Handy–Bessis bounds for a superconducting island with Josephson energy 25 cos φ + 12 cos 2φ − 10 cos 3φ

A superconducting island has H = 4n² + V in units of its charging energy e²/2C, with V = 25 cos φ + 12 cos 2φ − 10 cos 3φ. The phase φ has period 2π, and n = −i d/dφ counts Cooper pairs, with no cut-off. V has local minima of −28.5 at φ ≈ ±2.10; a local minimum of 27.0 at φ = 0; a local maximum of −3.00 at φ = π; local maxima of 27.8 at φ ≈ ±0.437. Bound the lowest level, E₀.

Bounds, including derived ones, are rounded outwards (lower ones down, upper ones up). Widths come from the printed numbers.

The lowest state has no node, so cₜ = ∫ψ cos tφ dφ are the moments of a positive measure. For a test function h, (H − E)h = R with
  R = −4h″ + (25 cos φ + 12 cos 2φ − 10 cos 3φ − E)h.
At E = E₀, ∫Rψ dφ = 0. Taking h = cos tφ gives
  −5cₜ₊₃ + 6cₜ₊₂ + 12.5cₜ₊₁ + [4t² − E]cₜ + 12.5cₜ₋₁ + 6cₜ₋₂ − 5cₜ₋₃ = 0
With c₀ = 1, in terms of E, c₁ and c₂,
  c₃ = −0.1E + 2.5c₁ + 1.2c₂
  c₄ = 2.5 − 0.12E + 5c₁ − 0.2Ec₁ + 2.94c₂
  c₅ = 4.2 − 0.394E + 13.75c₁ − 0.24Ec₁ + 9.728c₂ − 0.2Ec₂
  c₆ = (25725 − 3732E + 50E² + 120500c₁ − 3220Ec₁ + 75409c₂ − 1200Ec₂)/2500
  c₇ = (1371200 − 126559E + 1200E² + 4036625c₁ − 142640Ec₁ + 1000E²c₁ + 2558708c₂ − 41600Ec₂)/25000

Their Toeplitz matrix must be positive. Where that fails, some h has R > 0, which the integral above forbids at E₀. At E = −20,
  h = 2.8 − cos φ + cos 3φ
  h″ = cos φ − 9 cos 3φ
  R = 38.5 + 46 cos φ + 38.6 cos 2φ + 22 cos 3φ + 17.5 cos 4φ + 6 cos 5φ − 5 cos 6φ
R is positive, with minimum 1.4 at φ ≈ ±2.12. As h > 0 too, the local energy E + R/h exceeds E, and E₀ > −20 (Barta).
At E = −16.3,
  h = 1880 − 1770 cos φ − 530 cos 2φ + 740 cos 3φ − 180 cos 4φ − 40 cos 5φ + 40 cos 6φ − cos 7φ
  h″ = 1770 cos φ + 2120 cos 2φ − 6660 cos 3φ + 2880 cos 4φ + 1000 cos 5φ − 1440 cos 6φ + 49 cos 7φ
  R = 1639 + 1814 cos φ + 536 cos 2φ − 33 cos 3φ + 211 cos 4φ + 682 cos 5φ + 1119.5 cos 6φ + 947.7 cos 7φ + 427.5 cos 8φ − 206 cos 9φ + 5 cos 10φ
R is positive, with minimum 68 at φ ≈ ±2.78. Also h > 0, so E₀ > −16.3.
At E = −14,
  h = −23 + 30 cos φ + 10 cos 2φ − 10 cos 3φ + 4 cos 4φ + cos 5φ
  h″ = −30 cos φ − 40 cos 2φ + 90 cos 3φ − 64 cos 4φ − 25 cos 5φ
  R = 163 + 140 cos φ + 143 cos 2φ + 91 cos 3φ + 109.5 cos 4φ + 54 cos 5φ + 86.5 cos 6φ − 14 cos 7φ − 5 cos 8φ
R is positive, with minimum 6.2 at φ ≈ ±2.57. Here h changes sign at φ ≈ ±0.820. Kept only where h < 0, so that hR < 0, the test function is a trial state of energy below E, so E₀ < −14.
At E = −15.9,
  h = −1800 + 1900 cos φ + 540 cos 2φ − 740 cos 3φ + 190 cos 4φ + 40 cos 5φ − 40 cos 6φ + cos 7φ
  h″ = −1900 cos φ − 2160 cos 2φ + 6660 cos 3φ − 3040 cos 4φ − 1000 cos 5φ + 1440 cos 6φ − 49 cos 7φ
  R = 2070 + 2870 cos φ + 1566 cos 2φ + 559 cos 3φ − 74 cos 4φ − 623 cos 5φ − 1043.5 cos 6φ − 998.1 cos 7φ − 427.5 cos 8φ + 206 cos 9φ − 5 cos 10φ
R is positive, with minimum 21 at φ ≈ ±1.81. Here h changes sign at φ ≈ ±0.577, so E₀ < −15.9.
The table has the best bounds found as more moments are used, each with an exactly checked h. Diagonalization guides the search for E. The interval's width is relative to the first excitation energy, E₁ − E₀ ≈ 2.56.

moments up to | largest parity block | E₀ | width | seconds
harmonic 4 | 3 | [−27.3, −0.3] | 11 | 0.03
harmonic 6 | 4 | [−18.6, −10.7] | 3.1 | 0.04
harmonic 8 | 5 | [−17.3, −14.8] | 0.98 | 0.04
harmonic 10 | 6 | [−16.22, −15.94] | 0.11 | 0.05
harmonic 12 | 7 | [−16.0858, −16.0798] | 0.0023 | 0.06
harmonic 14 | 8 | [−16.0836, −16.0821] | 5.9×10⁻⁴ | 0.07
harmonic 16 | 9 | [−16.082860, −16.082792] | 2.7×10⁻⁵ | 0.08
harmonic 20 | 11 | [−16.08282569, −16.08282561] | 3.1×10⁻⁸ | 0.1

Let E* be the lowest level for V = 25 cos φ + 6 cos 2φ − 10 cos 3φ. With test functions h,
  R = −4h″ + (25 cos φ + 6 cos 2φ − 10 cos 3φ − E)h
  −5cₜ₊₃ + 3cₜ₊₂ + 12.5cₜ₊₁ + [4t² − E]cₜ + 12.5cₜ₋₁ + 3cₜ₋₂ − 5cₜ₋₃ = 0
  c₃ = −0.1E + 2.5c₁ + 0.6c₂
  c₄ = 2.5 − 0.06E + 2.9c₁ − 0.2Ec₁ + 1.86c₂
  c₅ = 2.1 − 0.286E + 9.49c₁ − 0.12Ec₁ + 5.816c₂ − 0.2Ec₂
At E = −15.95,
  h = 318 − 350.6 cos φ − 2 cos 2φ + 95 cos 3φ − 35 cos 4φ + 2 cos 5φ + 4 cos 6φ − cos 7φ
  h″ = 350.6 cos φ + 8 cos 2φ − 855 cos 3φ + 560 cos 4φ − 50 cos 5φ − 144 cos 6φ + 49 cos 7φ
  R = 208.6 + 348.73 cos φ + 287.1 cos 2φ + 226.95 cos 3φ + 178.25 cos 4φ + 136.4 cos 5φ + 72.3 cos 6φ + 19.05 cos 7φ − 10.5 cos 8φ − 23 cos 9φ + 5 cos 10φ
R is positive, with minimum 1.4 at φ ≈ ±2.83. Also h > 0, so E* > −15.95.
At E = −15.84,
  h = −310.1 + 370 cos φ + 9 cos 2φ − 92 cos 3φ + 37 cos 4φ − 1.6 cos 5φ − 4 cos 6φ + cos 7φ
  h″ = −370 cos φ − 36 cos 2φ + 828 cos 3φ − 592 cos 4φ + 40 cos 5φ + 144 cos 6φ − 49 cos 7φ
  R = 200.016 + 304.8 cos φ + 169.96 cos 2φ + 31.92 cos 3φ − 55.92 cos 4φ − 90.844 cos 5φ − 75.86 cos 6φ − 27.96 cos 7φ + 8.5 cos 8φ + 23 cos 9φ − 5 cos 10φ
R is positive, with minimum 0.78 at φ = π. Here h changes sign at φ ≈ ±0.542, so E* < −15.84.
Moments up to harmonic 20 put E* in [−15.89671013, −15.89671007], and E* − E₀ in [0.18611548, 0.18611562].